A nuclear rotor with two frozen quasiparticles at spin 17: bounds from sums of squares

A rigid core with rotational constants a_k = 1, 6, 3 carries a fixed angular momentum j = (9/2, 0, 11/2). Its energy is Σ a_k (S_k − j_k)², less the constant 111. On the 35 states of S = 17, with [S_x, S_y] = iS_z,
H = S_x² + 6 S_y² + 3 S_z² − 9 S_x − 33 S_z.
Bound the lowest eigenvalue E.

Bounds are rounded outwards (lower ones down, upper ones up). Gaps and percentages come from the printed numbers, unless stated otherwise.

A coherent state along the unit vector n has ⟨S_x²⟩ = 280.5 n_x² + 8.5, so ⟨H⟩ = 280.5 n_x² + 1683 n_y² + 841.5 n_z² − 153 n_x − 561 n_z + 85. At n = (√0.8151, 0, 0.43), E ≤ 89.87. At the unrounded minimum the curvatures of ⟨H⟩/S are 63.54 and 175.0, so harmonic fluctuations would lower its 89.854 by (√175.0 − √63.54)²/4, to 82.944 (uncertified). With m the projection on the unrounded best n, the states m = 16 and 15 lie 119 and 233 above m = 17, and |⟨17|H|15⟩| ≈ 40.0. Mixing m ≥ 15 gives E ≤ 83.163, m ≥ 13 gives E ≤ 82.547, m ≥ 9 gives E ≤ 82.465 and m ≥ 1 gives E ≤ 82.463.

Berezin–Lieb. H is an integral over coherent-state projectors, which resolve the identity, of a function found by S_x → 18 n_x and S_x² → 18·18.5 n_x² − 9. So E is at least that function's minimum on the sphere. The function is 333 n_x² + 1998 n_y² + 999 n_z² − 162 n_x − 594 n_z − 90. Adding −246.42 (n² − 1) and completing squares, E ≥ −90 + 246.42 − 81²/86.58 − 297²/752.58 ≥ −36.57.

Real squares. Adding −0.72 times the Casimir S_x² + S_y² + S_z² = 306 gives H − 220.32 = 0.28 S_x² + 5.28 S_y² + 2.28 S_z² − 9 S_x − 33 S_z. Completing each square, E ≥ 220.32 − 4.5²/0.28 − 16.5²/2.28 ≥ 28.59. Equality would need the sharp values S_x ≈ 16.1, S_y = 0 and S_z ≈ 7.24, against ΔS_y ΔS_z ≥ |⟨S_x⟩|/2 ≈ 8.05.

Complex squares are positive too, and bring in the commutators:
A = 0.186 S_x + 0.141 iS_y − 2.834, A†A = 0.034596 S_x² + 0.019881 S_y² − 1.054248 S_x − 0.026226 S_z + 8.031556,
B = 2.186 S_z − 3.332 iS_y − 16.4295, B†B = 11.102224 S_y² + 4.778596 S_z² − 7.283752 S_x − 71.829774 S_z + 269.92847025.
With −0.814 times the Casimir,
H − 249.084 = 0.186 S_x² + 5.186 S_y² + 2.186 S_z² − 9 S_x − 33 S_z = A†A/0.186 + B†B/2.186 + r S_y² − 2.834²/0.186 − 16.4295²/2.186,
where r = 5.186 − 0.141²/0.186 − 3.332²/2.186 ≈ 0.00033 > 0. So E ≥ 249.084 − 2.834²/0.186 − 16.4295²/2.186 ≥ 82.423.

Diagonalization gives E ≤ 82.46288, which is about 7.39 below the best coherent state's 89.854. Gaps are shares of that 7.39. The ground state's unrounded moments give ⟨A†A/0.186⟩ ≈ 0.037, ⟨B†B/2.186⟩ ≈ 0.0014 and ⟨r S_y²⟩ ≈ 0.0016. The harmonic estimate is too high by 6.5%. The best sums of squares of polynomials of degree d in the spin give these bounds, beside the (uncertified) moments of their dual solutions. Each row has its own certificate, which isn't printed, so d = 1 can beat the rounded squares above.
d | operators | E ≥ | gap | ⟨S_x²⟩ | ⟨S_y²⟩ | ⟨S_z²⟩ | ⟨S_x⟩ | ⟨S_z⟩ | time
1 | 4 | 82.42548 | 0.51% | 233.01 | 4.98 | 68.01 | 15.17 | 7.51 | 20 ms
2 | 9 | 82.46284 | 0.00054% | 233.06 | 4.99 | 67.95 | 15.17 | 7.51 | 60 ms
exact | – | 82.46287 | – | 233.06 | 4.99 | 67.95 | 15.17 | 7.51 | –

For other spins, with the linear terms multiplied by S/17, the energy, that scale and each method's gap are below. The row S = 17 uses the figures above, and the others unrounded ones.
S | E ≤ | scale | Berezin–Lieb | real squares | d = 1 | d = 2
4 | 15.93 | 2.19 | 1382% | 553% | 151% | 0.76%
17/2 | 36.86 | 3.91 | 1561% | 681% | 0.58% | ≤0.01%
17 | 82.47 | 7.39 | 1611% | 729% | 0.51% | 0.00054%
34 | 198.34 | 14.4 | 1629% | 751% | 0.30% | ≤0.01%
68 | 528.94 | 28.5 | 1638% | 762% | 0.16% | ≤0.01%